A rational local energy for an octic potential on the line

(a) A particle on the line has H = −d²/dx² + V with V = x⁸ (ħ²/2m = 1). E₀ is its lowest energy. Bound E₀ by Barta's inequality, with a polynomial factor in the positive function, and by a trial state.
(b) E₀ is its lowest energy among odd states. The rest is as in (a).

Bounds are rounded outwards (lower ones down, upper ones up). Gaps and percentages come from the rounded numbers as printed.

(a) The ground state has no node, so work among even states. By symmetry all formulas are written for x > 0.

If ψ > 0 and U = Hψ/ψ, the energy of any gψ is ∫ψ²(g′² + Ug²), so E₀ ≥ inf U.

Take ψ = φ = e^(−x²/2). Then
  ψ′/φ = −x
  ψ″/φ = x² − 1
  U = x⁸ − x² + 1
  U − 211/400 = x⁸ − x² + 189/400 = (x⁴ − 2/5)² + (4/5)(x² − 5/8)² ≥ 0
so E₀ ≥ 211/400 > 0.527.

Take ψ = (1 + x²/2)φ with φ = e^(−11x²/12). Then
  ψ′/φ = −11x³/12 − 5x/6
  ψ″/φ = 121x⁴/72 − 11x²/9 − 5/6
  U = (x¹⁰/2 + x⁸ − 121x⁴/72 + 11x²/9 + 5/6)/(1 + x²/2)
  (x² + 2)(U − 5/6) = x¹⁰ + 2x⁸ − 121x⁴/36 + 29x²/18 = x²(x² − 1/2)²(x⁴ + 3x² + 38/45) + (343/180)x²(x² − 6/7)² ≥ 0
so E₀ ≥ 5/6 > 0.833.

Take ψ = (1 + 6x²/5 + 4x⁴/5)φ with φ = e^(−9x²/5). Then
  ψ′/φ = −72x⁵/25 − 28x³/25 − 6x/5
  ψ″/φ = 1296x⁶/125 − 1296x⁴/125 + 24x²/25 − 6/5
  U = (4x¹²/5 + 6x¹⁰/5 + x⁸ − 1296x⁶/125 + 1296x⁴/125 − 24x²/25 + 6/5)/(1 + 6x²/5 + 4x⁴/5)
  (4x⁴ + 6x² + 5)(U − 26/25) = 4x¹² + 6x¹⁰ + 5x⁸ − 1296x⁶/25 + 1192x⁴/25 − 276x²/25 + 4/5 = (x² − 1)²[(3481/125)(x² − 10/59)² + 4x⁸ + 68x⁶/5 + 19x⁴/125] + 2x¹⁰/5 + x⁸/5 ≥ 0
so E₀ ≥ 26/25 = 1.04.

Upper bound. The mean energy of any trial state is at least E₀. The state ψ = e^(−ax²/2) has ⟨xⁿ⁺²⟩/⟨xⁿ⟩ = (n + 1)/(2a), and kinetic energy a/2. So ⟨H⟩ = a/2 + 105/(16a⁴), which has a minimum near a = 2.21, and a = 2 gives E₀ ≤ 1 + 105/256 = 361/256 < 1.411.

A more flexible state does better. Take ψ = (1 + 4x²/3)φ with φ = e^(−7x²/4), so that ψ′/φ = −14x³/3 − 5x/6. Averaging over the normalized φ², ⟨xⁿ⁺²⟩/⟨xⁿ⟩ = (n + 1)/7, so ⟨x²⟩ = 1/7, ⟨x⁴⟩ = 3/49, ⟨x⁶⟩ = 15/343, ⟨x⁸⟩ = 15/343, ⟨x¹⁰⟩ = 135/2401 and ⟨x¹²⟩ = 1485/16807. Then
  norm = ⟨16x⁴/9 + 8x²/3 + 1⟩ = 16/147 + 8/21 + 1 = 73/49
  kinetic = ⟨196x⁶/9 + 70x⁴/9 + 25x²/36⟩ = 20/21 + 10/21 + 25/252 = 55/36
  potential = ⟨16x¹²/9 + 8x¹⁰/3 + x⁸⟩ = 2640/16807 + 360/2401 + 15/343 = 5895/16807
and E₀ ≤ (55/36 + 5895/16807)/(73/49) < 1.261.

So 1.040 ≤ E₀ ≤ 1.261, a gap of 18% of the zero-point energy. Numerically (uncertified) E₀ ≈ 1.2258. On the same scale the lower bounds 0.527, 0.833 and 1.040 miss it by 57%, 32% and 15%, and the upper bounds 1.411 and 1.261 by 15% and 2.9%.

(b) Writing ψ = xf(|x|) makes f a radial function in 3 dimensions, with ∇²f = f″ + 2f′/x and weight x². Below, x stands for |x|.

If f > 0 and U = Hf/f, the energy of any gf is ∫f²(g′² + Ug²) with the same weight, so E₀ ≥ inf U.

Take f = φ = e^(−x²). Then
  f′/φ = −2x
  ∇²f/φ = 4x² − 6
  U = x⁸ − 4x² + 6
  U − 3 = x⁸ − 4x² + 3 = (x² − 1)²(x⁴ + 2x² + 3) ≥ 0
so E₀ ≥ 3.

Take f = (1 + 2x²/3)φ with φ = e^(−4x²/3). Then
  f′/φ = −16x³/9 − 4x/3
  ∇²f/φ = 128x⁴/27 − 16x²/3 − 4
  U = (2x¹⁰/3 + x⁸ − 128x⁴/27 + 16x²/3 + 4)/(1 + 2x²/3)
  (2x² + 3)(U − 11/3) = 2x¹⁰ + 3x⁸ − 128x⁴/9 + 26x²/3 + 1 = x²(x² − 1)²(2x⁴ + 7x² + 12) + (25/9)(x² − 3/5)² ≥ 0
so E₀ ≥ 11/3 > 3.66.

Take f = (1 + 5x²/4 + 9x⁴/8)φ with φ = e^(−17x²/8). Then
  f′/φ = −153x⁵/32 − 13x³/16 − 7x/4
  ∇²f/φ = 2601x⁶/128 − 1921x⁴/64 + 27x²/8 − 21/4
  U = (9x¹²/8 + 5x¹⁰/4 + x⁸ − 2601x⁶/128 + 1921x⁴/64 − 27x²/8 + 21/4)/(1 + 5x²/4 + 9x⁴/8)
  (9x⁴ + 10x² + 8)(U − 17/4) = 9x¹² + 10x¹⁰ + 8x⁸ − 2601x⁶/16 + 1615x⁴/8 − 139x²/2 + 8 = (x² − 1/4)²[x²(x² − 5/4)²(9x² + 37) + (745/8)(x² − 3423/2980)² + 4587/190720] + 873x²/512 + 1307/4096 ≥ 0
so E₀ ≥ 17/4 = 4.25.

Upper bound. The state f = e^(−ax²/2) has ⟨xⁿ⁺²⟩/⟨xⁿ⟩ = (n + 3)/(2a), and kinetic energy 3a/2. So ⟨H⟩ = 3a/2 + 945/(16a⁴), which has a minimum near a = 2.75, and a = 3 gives E₀ ≤ 9/2 + 35/48 = 251/48 < 5.23.

A more flexible state does better. Take f = (1 + 4x²/3)φ with φ = e^(−2x²), so that f′/φ = −16x³/3 − 4x/3. Averaging over the normalized φ², ⟨xⁿ⁺²⟩/⟨xⁿ⟩ = (n + 3)/8, so ⟨x²⟩ = 3/8, ⟨x⁴⟩ = 15/64, ⟨x⁶⟩ = 105/512, ⟨x⁸⟩ = 945/4096, ⟨x¹⁰⟩ = 10395/32768 and ⟨x¹²⟩ = 135135/262144. Then
  norm = ⟨16x⁴/9 + 8x²/3 + 1⟩ = 5/12 + 1 + 1 = 29/12
  kinetic = ⟨256x⁶/9 + 128x⁴/9 + 16x²/9⟩ = 35/6 + 10/3 + 2/3 = 59/6
  potential = ⟨16x¹²/9 + 8x¹⁰/3 + x⁸⟩ = 15015/16384 + 3465/4096 + 945/4096 = 32655/16384
and E₀ ≤ (59/6 + 32655/16384)/(29/12) < 4.90.

So 4.25 ≤ E₀ ≤ 4.90, a gap of 14% of the height above the bottom of the well. Numerically (uncertified) E₀ ≈ 4.756. On the same scale the lower bounds 3.00, 3.66 and 4.25 miss it by 37%, 23% and 11%, and the upper bounds 5.23 and 4.90 by 10% and 3.0%.